The one-dimensional soft-Coulomb model of [He–He–H]³⁺

Two electrons on a continuous line repel by w(r) = 1/√(r² + 0.5625), in atomic units. Fixed nuclei of charges 2, 2 and 1 at x = −4, 0 and 4 attract each with v(x) = −2/√((x + 4)² + 0.5625) − 2/√(x² + 0.5625) − 1/√((x − 4)² + 0.5625). E is the lowest singlet, and E′ the lowest triplet. Nuclear repulsion is not included.

Bounds, including those on v, orbital energies and Onsager's cost, are rounded outwards (lower ones down, upper ones up). Gaps come from the printed numbers.

Cutting the line at ±9 with Neumann conditions can only lower E, and v ≥ −0.694 outside. With one or two electrons out there, their repulsion dropped and the rest bounded as below, the energy is at least −2.672 − 0.694 = −3.366 or −2 × 0.694 = −1.388. So a lower bound for |x| < 9 holds on the whole line, up to −3.366.

At the nuclei, v(−4) = −8/3 − 2/√16.5625 − 1/√64.5625 = −3.283, v(0) = −2/√16.5625 − 8/3 − 1/√16.5625 = −3.404 and v(4) = −2/√64.5625 − 2/√16.5625 − 4/3 = −2.074. Inside the cuts, orbitals 1 to 4 have energies of at least −2.672, −2.538, −1.803, −1.633. Dropping w gives E ≥ −2 × 2.672 = −5.344.

Onsager: w is positive definite, so the two electrons with countercharges 0.7, 0.9 and 0.1 at −4, 0 and 4 have energy ≥ 0, self-terms included. In place of their repulsion, v becomes −1.3/√((x + 4)² + 0.5625) − 1.1/√(x² + 0.5625) − 0.9/√((x − 4)² + 0.5625), at a cost of ½(2 + 0.7² + 0.9² + 0.1²)w(0) + 0.72w(4) + 0.07w(8) ≤ 2.393. The new levels inside the cuts give E ≥ −2 × 1.586 − 2.393 = −5.565, worse than dropping w.

A preliminary trial state gives E ≤ −4.93. Bazley's inequality w ≥ P[P(w + c)⁻¹P]⁻¹P − c holds for any projection P and shift c > 0. If P keeps the orbital products with energy under the cutoff −4.93 + c, all others stay at or above −4.93, and a finite matrix gives the bound. For the orbitals (1,1) alone, ⟨w⟩ ≈ 0.890 would become 1/0.77367 − 0.5 ≈ 0.793 at c = 0.5. The cutoff −4.43 keeps (1,1), (1,2), (1,3) and (2,2), where 1/(w + 0.5) ≈ [[0.774, −0.162, 0.018, −0.062], [−0.162, 1.171, −0.089, 0.170], [0.018, −0.089, 0.954, −0.041], [−0.062, 0.170, −0.041, 0.782]]. From unrounded entries and orbital energies, H becomes [[−4.507, 0.175, −0.006, 0.068], [0.175, −4.799, 0.074, −0.180], [−0.006, 0.074, −3.917, 0.038], [0.068, −0.180, 0.038, −4.250]], which gives −4.941. The final trial state's main configurations in the first eight orbitals have these uncertified weights.
orbitals | energy | in that matrix's lowest state | in the final trial state
(1,2) | −2.672 − 2.538 = −5.210 | 0.7634 | 0.7619
(1,1) | −2 × 2.672 = −5.344 | 0.1571 | 0.1551
(2,2) | −2 × 2.538 = −5.076 | 0.0737 | 0.0738
(1,3) | −2.672 − 1.803 = −4.475 | 0.0058 | 0.0056
(2,3) | −2.538 − 1.803 = −4.341 | left out | 0.0020
(1,4) | −2.672 − 1.633 = −4.305 | left out | 0.0010
all others | – | under 0.0005 | 0.0006

Rayleigh–Ritz with walls at ±9 gives upper bounds, and gaps are relative to w's effect, 0.405.
c | cutoff | Neumann states | lower | upper | gap | time
0.5 | −4.43 | 4 | −4.9405 | −4.9352 | 1.3% | 50 ms
1.5 | −3.43 | 14 | −4.93953 | −4.93940 | 0.032% | 50 ms
3 | −1.93 | 46 | −4.939500 | −4.939487 | 0.0032% | 60 ms
At the fixed cutoff −3.43, c = 0.075 gives −4.939835, c = 0.75 gives −4.939589, c = 1.5 gives −4.939522 and c = 1.65 gives only the omitted states' −3.43 − 1.65 = −5.08. Altogether −4.939500 ≤ E ≤ −4.939487.

The same method encloses the other state.
state | bound without w (inside the cuts) | main orbitals and weight | lower | upper | minus E
lowest triplet | −5.210 | (1,2), 99% | −4.9356451 | −4.9356392 | [0.0038419, 0.0038608]

Moving the three nuclei gives:
spacings | nuclear repulsion | that plus E | E′ − E
3, 3 | 6w(3) + 2w(6) = 2.2710 | [−3.09048, −3.09047] | [0.05033, 0.05035]
3.5, 3.5 | 6w(3.5) + 2w(7) = 1.9603 | [−3.15267, −3.15266] | [0.01487, 0.01489]
4, 4 | 6w(4) + 2w(8) = 1.7232168 | [−3.216284, −3.216270] | [0.0038419, 0.0038608]
4.5, 4.5 | 6w(4.5) + 2w(9) = 1.5366 | [−3.27306, −3.27305] | [0.00091, 0.00093]
5.5, 5.5 | 6w(5.5) + 2w(11) = 1.2623 | [−3.36233, −3.36232] | [0.00003, 0.00006]
The total falls at each step outwards.